A wire network of six cells at flux 3/10 per square

· 1 · ·
2 2 3 4
5 5 6 4

Equal digits mark the unit squares of one cell, and thin wires follow the cells' outlines. With f = 3/10 flux quanta per square, bound the lowest eigenvalue λ of (−i d/ds − a)², where a is the vector potential along a wire and junctions are Kirchhoff. In a superconductor, λ sets the Little–Parks shift of Tc.

Bounds are rounded outwards (lower ones down, upper ones up). Percentages come from the printed bounds.

From the picture's lower left corner, the junctions are at A(1, 2), B(2, 2), C(3, 2), D(0, 1), E(2, 1), F(3, 1), G(2, 0), H(3, 0). A ring of length P whose flux is δ from an integer costs at least (2πδ/P)². Share out each wire's kinetic energy among rings:

cells enclosed | wires | P | flux | level | share | share×level ≥
1 | AB AB′ | 4 | 3/10 | 9π²/400 | 2/5 | 0.088
2 | AB AD BE DE | 6 | 3/5 | 4π²/225 | 2/5 | 0.070
3 | BC BE CF EF | 4 | 3/10 | 9π²/400 | 2/5 | 0.088
4 | CF CH FH | 6 | 3/5 | 4π²/225 | 1/2 | 0.087
5 | DE DG EG | 6 | 3/5 | 4π²/225 | 2/5 | 0.070
6 | EF EG FH GH | 4 | 3/10 | 9π²/400 | 2/5 | 0.088
1, 2, 5 | AB′ AD BE DG EG | 10 | 3/2 | π²/100 | 1/5 | 0.019
2, 3, 4 | AB AD BC CH DE EF FH | 12 | 3/2 | π²/144 | 1/10 | 0.006
4, 5, 6 | CF CH DE DG EF GH | 12 | 3/2 | π²/144 | 1/10 | 0.006
2, 3, 4, 5, 6 | AB AD BC CH DG GH | 12 | 12/5 | π²/225 | 1/10 | 0.004
1, 2, 3, 4, 5, 6 | AB′ AD BC CH DG GH | 14 | 27/10 | 9π²/4900 | 1/5 | 0.003

No wire's shares may exceed 1 in all, and each wire collects share×level from every ring through it. The phase θ is for later.

wire | cells beside it | ℓ | θ = 2πf∫x dy | share used | cost per probability
AB | 1, 2 | 1 | 0 | 1 | 0.088 + 0.070 + 0.006 + 0.004 = 0.168
AB′ | 1 | 3 | −3π/5 | 4/5 | 0.088 + 0.019 + 0.003 = 0.110
AD | 2 | 2 | 0 | 1 | 0.070 + 0.019 + 0.006 + 0.004 + 0.003 = 0.102
BC | 3 | 1 | 0 | 4/5 | 0.088 + 0.006 + 0.004 + 0.003 = 0.101
BE | 2, 3 | 1 | −6π/5 | 1 | 0.070 + 0.088 + 0.019 = 0.177
CF | 3, 4 | 1 | −9π/5 | 1 | 0.088 + 0.087 + 0.006 = 0.181
CH | 4 | 4 | −24π/5 | 1 | 0.087 + 0.006 + 0.006 + 0.004 + 0.003 = 0.106
DE | 2, 5 | 2 | 0 | 1 | 0.070 + 0.070 + 0.006 + 0.006 = 0.152
DG | 5 | 3 | 0 | 1 | 0.070 + 0.019 + 0.006 + 0.004 + 0.003 = 0.102
EF | 3, 6 | 1 | 0 | 1 | 0.088 + 0.088 + 0.006 + 0.006 = 0.188
EG | 5, 6 | 1 | −6π/5 | 1 | 0.070 + 0.088 + 0.019 = 0.177
FH | 4, 6 | 1 | −9π/5 | 1 | 0.087 + 0.088 + 0.006 = 0.181
GH | 6 | 1 | 0 | 4/5 | 0.088 + 0.006 + 0.004 + 0.003 = 0.101

The cheapest wire bounds the whole, so λ ≥ 0.101, set by BC and GH. From above, London's trial state has constant modulus. If its phase winds (0, 1, 0, 1, 1, 0) times around the cells, its loop currents 2πj obey Kirchhoff's equations, with lengths as resistances and winding − flux as the source:

4j₁ − j₂ = −3/10
−j₁ + 6j₂ − j₃ − 2j₅ = 1 − 3/5
−j₂ + 4j₃ − j₄ − j₆ = −3/10
−j₃ + 6j₄ − j₆ = 1 − 3/5
−2j₂ + 6j₅ − j₆ = 1 − 3/5
−j₃ − j₄ − j₅ + 4j₆ = −3/10

Thus j ≈ (−0.05629, 0.07483, −0.05881, 0.04731, 0.08205, −0.05736), and Σj×(right side) ≈ 0.13341. Times 4π², over the total length 22, this gives λ ≤ 0.2395. The windings (0, 1, 0, 1, 0, 0) give the next-lowest value, 0.3101.

Solving on each wire gives an exact count. The levels below k² number Σ⌊kℓ/π⌋ plus the negative pivots of the Hermitian matrix with diagonal Σ cot kℓ and off-diagonals −Σexp(iθ)/sin kℓ.

Here every kℓ is below π, so only the pivots count.

k | pivots, A to H | count
0.4638 | 2.93, 4.60, 2.62, 0.889, 3.82, 2.14, 2.74, 0.00065 | 0
0.4639 | 2.93, 4.60, 2.62, 0.887, 3.82, 2.13, 2.73, −0.0039 | 1

The count gives 0.215110 ≤ λ ≤ 0.215204. The rings reach 47% of that upper bound, and London's exceeds it by 11%.

The three methods at this and other fields:

flux f | rings' bound, best shares | λ | London's bound | windings
1/12 | 0.0432 | 0.0740 to 0.0741 | 0.0773 | (0, 0, 0, 0, 0, 0)
1/6 | 0.0908 | 0.182 to 0.183 | 0.225 | (0, 1, 0, 0, 0, 0)
1/4 | 0.116 | 0.207 to 0.208 | 0.251 | (0, 1, 0, 1, 0, 0)
3/10 | 0.105 | 0.215110 to 0.215204 | 0.240 | (0, 1, 0, 1, 1, 0)
1/3 | 0.0812 | 0.186 to 0.187 | 0.224 | (0, 1, 0, 1, 1, 0)
5/12 | 0.0622 | 0.187 to 0.188 | 0.293 | (0, 1, 0, 1, 1, 0)
1/2 | 0.0964 | 0.158 to 0.159 | 0.297 | (0, 1, 1, 1, 1, 0)